Ground state of 21 particles with the Coulomb repulsion 1/r on a cone

21 identical classical particles lie on the cone z = ρ, ρ ≤ 1 (ρ is the distance from the z axis). Each of the 210 pairs adds v = 1/r, with r the straight-line distance. Enclose the lowest energy E₀ over all configurations.

Bounds, including the cost of any other n, are rounded outwards (lower ones down, upper ones up). Gaps come from the printed bounds.

The tangent in r² at r = 1.45 gives v ≥ 1.0344 − 0.16401r² (rounded outwards). All points lie in a ball of squared radius 1, so Σ_pairs r² ≤ 441, and E₀ ≥ 144.8. A regular 21-gon at ρ = 1 has the distances 0.298, 0.59, 0.868, 1.127, 1.36, 1.564, 1.732, 1.862, 1.95, 1.994. Unrounded, they give v = 3.35, 1.70, 1.15, 0.888, 0.735, 0.640, 0.577, 0.537, 0.513, 0.501, so E₀ ≤ 222.5.

The best of 600 numerical descents (point group C4v), with its particles grouped by place on the meridian, and with distances and energies from the unrounded positions:
particles | ρ | z | azimuths φ (°) | nearest r | Σv within
1 | 0 | 0 | – | 0.655 | 0
4 | 0.463 | 0.463 | 56 146 236 326 | 0.655 | 8.2623
16 | 1 | 1 | 0 22 45 68 90 112 135 158 180 202 225 248 270 292 315 338 | 0.389 | 118.0630
Pairs between rows add 6.1042 (1 with 2), 11.3137 (1 with 3), 56.9931 (2 with 3). The total, verified and rounded up, gives E₀ ≤ 200.737.

Let K(x, x′) = Σ_m K_m(s, s′) cos m(φ − φ′), s being the place on the meridian. If each K_m is a positive semidefinite form in a few functions of s, then Σ_ij K, with i = j included, is a sum of squares. Subtracting it and sharing the one-body terms among the pairs gives E₀ ≥ 210 min [v − 2K(x, x′) + W(x) + W(x′)] with W = −K(x, x)/20. With functions adapted to the trial configuration above, a semidefinite program picks K at sampled positions, and the minimum is then bounded rigorously on small cells that cover all positions. Its dual, the relaxed optimum, is a pair distribution that no configuration need have. The table gives its (uncertified) particle count and mean z in zones cut midway between the rows above. Gaps are relative to 21a|v′(a)| = 53.8, with a = 0.390 the median nearest distance.
functions for m = 0, 1, … | relaxed optimum | lower bound | gap | seconds
4 2 1 1 | 1.43 at ≈0, 0.49 at 0.45, 19.08 at 1 | 177.4 | 43% | 5.5
5 3 2 2 1 1 1 | 1.18 at ≈0, 3.05 at 0.46, 16.77 at 1 | 193.61 | 13% | 4.7
7 5 4 3 3 2 1 1 1 1 | 1.03 at ≈0, 3.9 at 0.47, 16.07 at 1 | 199.21 | 2.8% | 6.6
9 7 6 5 5 4 4 3 3 2 2 1 1 1 | 1 at ≈0, 4.13 at 0.47, 15.87 at 1 | 200.672 | 0.12% | 8.5
12 10 9 8 7 7 6 6 5 5 4 3 3 2 2 2 1 1 1 1 | 1 at ≈0, 4.17 at 0.47, 15.83 at 1 | 200.700 | 0.069% | 10

A harmonic costs nothing on a thin ring where its own sum vanishes. On the trial's largest row, the unrounded angles give Σ_ij cos m(φ − φ′) = 0, 0, 0, 0.002, 0, 0, 0, 8×10⁻⁶, 0, 0, 0, 0.02, 0, 0 for m = 1 to 14. Of the best kernel's gap of 0.037 (with shares from unrounded values), 25% is the trial's Σ_ij K, led by m = 0 (22%). Passing from sampled positions to whole cells loses 61%, and the rest is pairs above the minimum.

The number n of particles with z < 0.71875 is 5 in the trial and 5.17 in the best kernel's relaxed optimum. Once n is fixed, pairs with two, one or no particles there can have separate minima. For n = 5 a new kernel gives 10 × 0.877249 + 80 × 0.960304 + 120 × 0.959369 ≥ 200.721. One more kernel is made for n = 0 to 4 together and one for n = 6 to 21 together (38 s in all), and each n takes the best bound from any kernel, the earlier ones included:
n | E, at least
0 to 2 | 202.674
3 | 202.120
4 | 201.402
5 | 200.721
6 | 201.017
7 | 201.767
8 to 21 | 202.514
Every ground state thus has n = 5, and any other n costs at least 0.28 more. In all, 200.721 ≤ E₀ ≤ 200.737, a gap of 0.030% against the tangent's 104%.